Consistent marginals for a spin-(½, ½, 1) Heisenberg strip with three sites, three squares and six pentagons per cell

Each cell n ∈ ℤ has spins aₙ, bₙ and cₙ of lengths ½, ½ and 1 (ħ = 1), and

H = Σₙ [aₙ·bₙ + aₙ·cₙ + cₙ·aₙ₊₂ − 0.5 (aₙ·bₙ₊₁ + bₙ·aₙ₊₁ + cₙ·cₙ₊₁)].

Bound the ground-state energy per cell, e, by requiring a cluster's density matrix to look translation invariant.

Gaps and percentages come from the printed, rounded numbers, unless stated otherwise.

On the consecutive sites c₁, a₂, b₂, c₂, a₃, b₃, c₃ (written c₁…c₃), sharing each term equally among its copies gives

K = (1/2) (a₂·b₂ + a₃·b₃ + a₂·c₂ + a₃·c₃) + c₁·a₃ − (1/2) (a₂·b₃ + b₂·a₃) − (1/4) (c₁·c₂ + c₂·c₃),

whose translates add up to H. The lowest sectors of K begin at −2.089 for total spin 1 (30 multiplets), −2.2782 for 2 (29) and −2.257 for 3 (17). So e ≥ −2.279 (bounds are verified and rounded outwards). Averaged over translations, the true state has the same reduced density matrix (marginal) on c₁…c₂ and c₂…c₃, and minimizing ⟨K⟩ under that condition raises the bound to −2.166. To see what matters, each row below requires one more operator to have the same mean on all its copies in the cluster. Each was picked for its gain and simplicity, from up to 13 tried at that step.

operator | copies' means in the previous optimal density matrix | e ≥ | part of the full gain so far | lost if only this row is dropped (from unrounded values)
aₙ·cₙ | −0.76, −0.50 | −2.263 | 14% | 59%
aₙ·bₙ | −0.48, −0.19 | −2.234 | 40% | 41%
bₙ·cₙ | −0.11, 0.29 | −2.184 | 84% | 30%
cₙ·cₙ₊₁ | 0.81, 0.92 | −2.173 | 94% | 7%
{aₙ₊₁·cₙ, cₙ·bₙ₊₁} (anticommutator) | −0.193, −0.263 | −2.171 | 96% | 0.1%
(cₙ·aₙ₊₁)(bₙ₊₁·cₙ₊₁) | −0.015, −0.055 | −2.170 | 96% | 2%
cₙ·aₙ₊₁ | −0.335, −0.293 | −2.169 | 97% | 1%

The multipliers of these conditions add terms that cancel between translates. Rounded, they give the certificate

K′ = −0.05 a₂·b₂ + 1.05 a₃·b₃ + 0.15 a₂·c₂ + 0.85 a₃·c₃ + c₁·a₃ − 0.5 a₂·b₃ − 0.5 b₂·a₃ − 0.45 c₁·c₂ − 0.05 c₂·c₃ − 0.2 b₂·c₂ + 0.2 b₃·c₃ + 0.1 (c₁·a₂)(b₂·c₂) − 0.1 (c₂·a₃)(b₃·c₃) − 0.05 c₁·a₂ + 0.05 c₂·a₃.

The multiplier of {aₙ₊₁·cₙ, cₙ·bₙ₊₁} rounds to zero. The lowest sectors of K′ begin at −2.168 for total spin 2, −2.170 for 3 and −2.124 for 4. So e ≥ −2.170. The last row's −2.169 uses the multipliers before rounding, and the full −2.166 uses all the conditions, in separate certificates.

Matrix-product states of bond dimension χ give e ≤ −1.874 (χ = 2), −2.016 (χ = 4), −2.034 (χ = 8), −2.040 (χ = 16) and −2.042 (χ = 32). The best product state found has −1.664, so the correlation energy is about 0.378. The table's three lower bounds impose no condition, equal means for the terms of H, and equal marginals. The gap from the third to −2.042 is given relative to the correlation energy.

best cluster tried of each length | states | no condition | terms of H | marginals | gap | time
c₁…b₃ | 144 | −2.496 | −2.496 | −2.496 | 120% | 0.1 s
c₁…c₃ | 432 | −2.279 | −2.231 | −2.166 | 33% | 0.1 s
c₁…a₄ | 864 | −2.274 | −2.184 | −2.146 | 28% | 0.4 s
c₁…b₄ | 1728 | −2.240 | −2.178 | −2.129 | 23% | 0.6 s
c₁…c₄ | 5184 | −2.206 | −2.127 | −2.101 | 16% | 7 s

Hence −2.101 ≤ e ≤ −2.042. The lower bound comes from the marginals on c₁…c₄, by a separate certificate that is not printed. On c₁…c₄, operators outside H close 31% of the gap left at −2.127.

uncertified mean (a selection) | optimum on 7 spins | on 10 | trial state
aₙ·bₙ | −0.245 | −0.277 | −0.304
aₙ·cₙ | −0.666 | −0.656 | −0.627
cₙ·aₙ₊₂ | −0.694 | −0.652 | −0.627
aₙ·bₙ₊₁ | 0.165 | 0.109 | 0.078
bₙ·aₙ₊₁ | 0.100 | 0.109 | 0.078
cₙ·cₙ₊₁ | 0.858 | 0.812 | 0.812
bₙ·cₙ | 0.191 | 0.224 | 0.245
{aₙ₊₁·cₙ, cₙ·bₙ₊₁} | −0.254 | −0.300 | −0.355

The optimum has entropy 3.54 bits on c₁…c₃ but 3.65 on c₁…c₂, a drop that no translation-invariant state can have. On c₁…c₄ the drop is 1.1 bits.

With coefficient g on O = aₙ·bₙ₊₁ + bₙ·aₙ₊₁ + cₙ·cₙ₊₁, equal marginals within c₁…b₄ and freshly optimized trial states with χ ≤ 16 give:

g | e ≥ | e ≤ | product state | gap | ⟨O⟩ at the optimum | in the trial state
−0.25 | −1.899 | −1.845 | −1.399 | 12% | 0.663 | 0.600
−0.5 | −2.129 | −2.040 | −1.664 | 24% | 1.072 | 0.962
−0.75 | −2.415 | −2.308 | −1.985 | 33% | 1.247 | 1.159
−1 | −2.743 | −2.612 | −2.330 | 46% | 1.352 | 1.267
−1.5 | −3.435 | −3.278 | −3.048 | 68% | 1.410 | 1.378